11 repelling beads joined by 10 springs into a tree

Classical beads a to k move in a plane. Each of the springs ab, bc, bf, bg, bh, bi, bj, bk, cd, de has the energy r²/2, and each of the 55 pairs of beads adds −ln r, r being their distance. Springs can cross. Enclose the lowest energy E₀.

Bounds are rounded outwards (lower ones down, upper ones up), the best c down, and energies in other dimensions up. Unless stated otherwise, gaps come from the printed bounds.

For any w > 0, −ln r ≥ m(w) − wr²/2 with m = (1 + ln w)/2, and equality at w = 1/r². Giving each pair a weight w leaves Σ m(w) plus a quadratic form in the positions, with the matrix Ω = L − L(w), where L is the springs' graph Laplacian and L(w) that of the weights. So Ω ⪰ 0 proves E₀ ≥ Σ m(w).

Equal weights. The degrees are 1, 8, 2, 2, 1, 1, 1, 1, 1, 1, 1, and det(λ − L) = λ(λ − 1)⁶(λ⁴ − 14λ³ + 51λ² − 56λ + 11). Its lowest nonzero root, 0.2492, must cover the eigenvalue 11w of L(w), so w = 0.02265 (rounded down) and E₀ ≥ −76.66.

Paths. There are 10, 30, 8, 7 pairs at graph distances D = 1, 2, 3, 4. Try w = c/D². By Cauchy–Schwarz a pair's r² is at most D times the sum of r² along a shortest path, so it loads each spring there by c/D, shared equally among such paths. The loads, divided by c, are
bc: 1 + 8/2 + 8/3 + 7/4 = 9.4167
cd: 1 + 2/2 + 8/3 + 7/4 = 6.4167
ab bf bg bh bi bj bk: 1 + 7/2 + 1/3 + 1/4 = 5.0833
de: 1 + 1/2 + 1/3 + 7/4 = 3.5833
Loads up to 1 keep Ω ⪰ 0, so c ≈ 0.1062. The unrounded c gives m ≈ −0.6212, −1.3144, −1.7199, −2.0075 and E₀ ≥ −73.46. Testing Ω directly allows c = 0.1706, for −60.42.

Free weights. E is convex in the Gram matrix of the beads, so its minimum in 10 dimensions is easy to find, and its unrounded distances give the best w, here rounded down.
pairs | D | r | w | m | r in 2D
ab bf bg bh bi bj bk | 1 | 2.140 | 0.218 | −0.2616 | 1.66–2.26
bc | 1 | 3.625 | 0.076 | −0.7885 | 3.83
cd | 1 | 2.617 | 0.145 | −0.4655 | 2.66
de | 1 | 1.716 | 0.339 | −0.0409 | 1.72
ac cf cg ch ci cj ck | 2 | 4.667 | 0.0459 | −1.0406 | 2.91–6.08
af ag ah ai aj ak fg fh fi fj fk gh gi gj gk hi hj hk ij ik jk | 2 | 3.156 | 0.1 | −0.6513 | 1.59–4.42
bd | 2 | 6.242 | 0.0256 | −1.3326 | 6.48
ce | 2 | 4.333 | 0.0532 | −0.9668 | 4.38
ad df dg dh di dj dk | 3 | 7.109 | 0.0197 | −1.4636 | 5.45–8.74
be | 3 | 7.958 | 0.0157 | −1.5770 | 8.20
ae ef eg eh ei ej ek | 4 | 8.765 | 0.013 | −1.6714 | 7.14–10.46
Ω has the diagonal 0.103, 6.357, 1.405, 1.353, 0.501, 0.103, 0.103, 0.103, 0.103, 0.103, 0.103, and exact elimination finds only the positive pivots 0.103, 0.443, 0.632, 0.640, 0.0008, 0.003, 0.003, 0.003, 0.002, 0.002. So E₀ ≥ −49.91. Weights of 14 digits (<0.01 s) give −49.83, and with the best of 150 descents in 2D,
−49.83 ≤ E₀ ≤ −46.54.

Relative to the spring energy, which the virial theorem fixes at 27.5, the gap is 110% with equal weights, 98% with paths, 50% with the best c and 12% with free weights. The relaxed optimum spans 7 dimensions (numerically), with Σx² = 100, 4.98, 4.98, 4.98, 4.98, 4.98, 4.98 along its principal axes. The trial has Σx² = 117, 16.9. Of the gap, from unrounded values, 0.4% is the quadratic form Ω, and the tangents lose 99.6%, led by the rows of af (69.2%), ac (15.4%) and ad (6.7%). The best energies found in 1D (−38.92) and in 3D (−48.57) obey the same bound.